Hydrogen in a spherical cavity with a harmonic potential: local-energy bounds

In atomic units, H = −½∇² − 1/r + 0.005r² acts in the 3D continuum region r < 5, with ψ = 0 at r = 5. Bound E, the lowest level with ℓ = 1, from both sides. Levels are counted within that sector.

Bounds, including intermediate ones, are rounded outwards (lower ones down, upper ones up). Gaps and shortfalls come from the printed numbers.

The term 0.005r² is at least 0. Removing the wall at r = 5 lowers every level, to the Coulomb level n = 1 + 1 = 2, so E ≥ −1²/(2·2²) = −0.1250. A share 0.56 of the kinetic energy holds −1/r above its level n = 2, −0.125/0.56. The other 0.44 sees the empty cavity, whose lowest level exceeds 0.4038, so E ≥ 0.44·0.4038 − 0.125/0.56 ≥ −0.04555. The tangent 1/r ≤ (27/32)/r² + 8/27 turns the empty cavity's Bessel order 3/2 into 3/4. That function's first positive zero exceeds 3.491, so E ≥ 3.491²/50 − 8/27 ≥ −0.05256.

Put r = 5x and write the radial function as r f(x). On 0 < x < 1,
  Hf = [−4x f″ − 16f′ − (40 − 25x³)f]/(200x).
The boundary condition is f(1) = 0. If f > 0 inside, E lies between the extremes of the local energy e = Hf/f (Barta). For e to stay finite, f needs f′(0) = −(5/2)f(0) (the cusp) and f″(1) = −4f′(1).

For f = a₀ + a₁x + a₂x² + a₃x³ that means 5a₀ + 2a₁ = 0, a₀ + a₁ + a₂ + a₃ = 0 and 2a₁ + 5a₂ + 9a₃ = 0, so f = 8 − 20x + 17x² − 5x³ = (1 − x)(8 − 12x + 5x²). Then e = (24 − 40x + 40x² − 60x³ + 25x⁴)/(320 − 480x + 200x²), which is least at x = 1 and greatest at x = 0, so −0.275 ≤ E ≤ 0.075.

Degree 4 allows:
  f = (1 − x)(38 − 57x + 30x² − 5x³) = 38 − 95x + 87x² − 35x³ + 5x⁴,
  f′ = −95 + 174x − 105x² + 20x³,
  f″ = 174 − 210x + 60x²,
  200x·Hf = 320x − 960x² + 1790x³ − 2575x⁴ + 2175x⁵ − 875x⁶ + 125x⁷,
  e = (64 − 128x + 230x² − 285x³ + 150x⁴ − 25x⁵)/(1520 − 2280x + 1200x² − 200x³).
Expand both polynomials in x^j(1 − x)^(5 − j):
j | numerator | denominator | ratio
0 | 64 | 1520 | 0.0421
1 | 192 | 5320 | 0.0361
2 | 358 | 7280 | 0.0492
3 | 277 | 4920 | 0.0563
4 | 78 | 1680 | 0.0464
5 | 6 | 240 | 0.0250
The denominators are positive, so f has no other zero and e is a weighted mean of the ratios. Rows 5 and 3, rounded outwards, prove 0.0250 ≤ E ≤ 0.0564. Subdivision sharpens that to 0.0250 ≤ E ≤ 0.0482, with e least at x = 1.

Degree 8 does better:
  f = (1 − x)(1354 − 2031x + 1046x² − 237x³ + 281x⁴ − 325x⁵ + 150x⁶ − 25x⁷) = 1354 − 3385x + 3077x² − 1283x³ + 518x⁴ − 606x⁵ + 475x⁶ − 175x⁷ + 25x⁸,
  f′ = −3385 + 6154x − 3849x² + 2072x³ − 3030x⁴ + 2850x⁵ − 1225x⁶ + 200x⁷,
  f″ = 6154 − 7698x + 6216x² − 12120x³ + 14250x⁴ − 7350x⁵ + 1400x⁶,
  200x·Hf = 12320x − 30704x² + 27154x³ − 8385x⁴ − 1435x⁵ − 2075x⁶ + 11150x⁷ − 16150x⁸ + 11875x⁹ − 4375x¹⁰ + 625x¹¹,
  e = (12320 − 18384x + 8770x² + 385x³ − 1050x⁴ − 3125x⁵ + 8025x⁶ − 8125x⁷ + 3750x⁸ − 625x⁹)/(270800 − 406200x + 209200x² − 47400x³ + 56200x⁴ − 65000x⁵ + 30000x⁶ − 5000x⁷).
Expand both polynomials in x^j(1 − x)^(9 − j):
j | numerator | denominator | ratio
0 | 12320 | 270800 | 0.0454948
1 | 92496 | 2031000 | 0.0455421
2 | 305218 | 6708400 | 0.0454979
3 | 581903 | 12790600 | 0.0454946
4 | 708246 | 15538600 | 0.0455798
5 | 569790 | 12513800 | 0.0455329
6 | 305051 | 6706000 | 0.0454893
7 | 105413 | 2314400 | 0.0455466
8 | 21333 | 468600 | 0.0455250
9 | 1941 | 42600 | 0.0455634
Rows 6 and 4, rounded outwards, prove 0.0454892 ≤ E ≤ 0.0455798. Subdivision sharpens that to 0.0454948 ≤ E ≤ 0.0455634, with e least at x = 0.

The next level in the sector is Δ ≈ 0.706 higher. Polynomials fitted to flatten e about a numerical solution's energy, checked exactly, give:
degree | lower | upper | gap/Δ | seconds
5 | 0.0440 | 0.0476 | 0.0051 | 0.008
7 | 0.04535 | 0.04568 | 4.7e-4 | 0.01
9 | 0.0455244 | 0.0455278 | 4.8e-6 | 0.01
11 | 0.04552606 | 0.04552617 | 1.6e-7 | 0.02

At E ≈ 0.04553 the eigenfunction's series begins 1 − 2.5x + 2.27x² − 0.946x³ + 0.376x⁴ − 0.431x⁵, and f/1354 begins 1 − 2.5x + 2.27x² − 0.948x³ + 0.383x⁴ − 0.448x⁵. The printed f of degree 8 has ⟨r⟩ ≈ 2.600, against 2.600 for the eigenfunction (both uncertified). Its bounds are 9.7e-5 Δ apart, while its mean energy agrees with E to 1e-8 Δ. The comparison bounds fall short of the best upper bound by 0.24 Δ (free atom), 0.13 Δ (shared kinetic energy) and 0.14 Δ (inverse-square tangent).

The sector's lowest level of H + gr² is concave in g, with slope ⟨r²⟩. Local-energy bounds put it above 0.052947 at g = 0.001, above 0.038050 at g = −0.001 and below 0.045527 at g = 0. The two chords give 7.420 ≤ ⟨r²⟩ ≤ 7.477.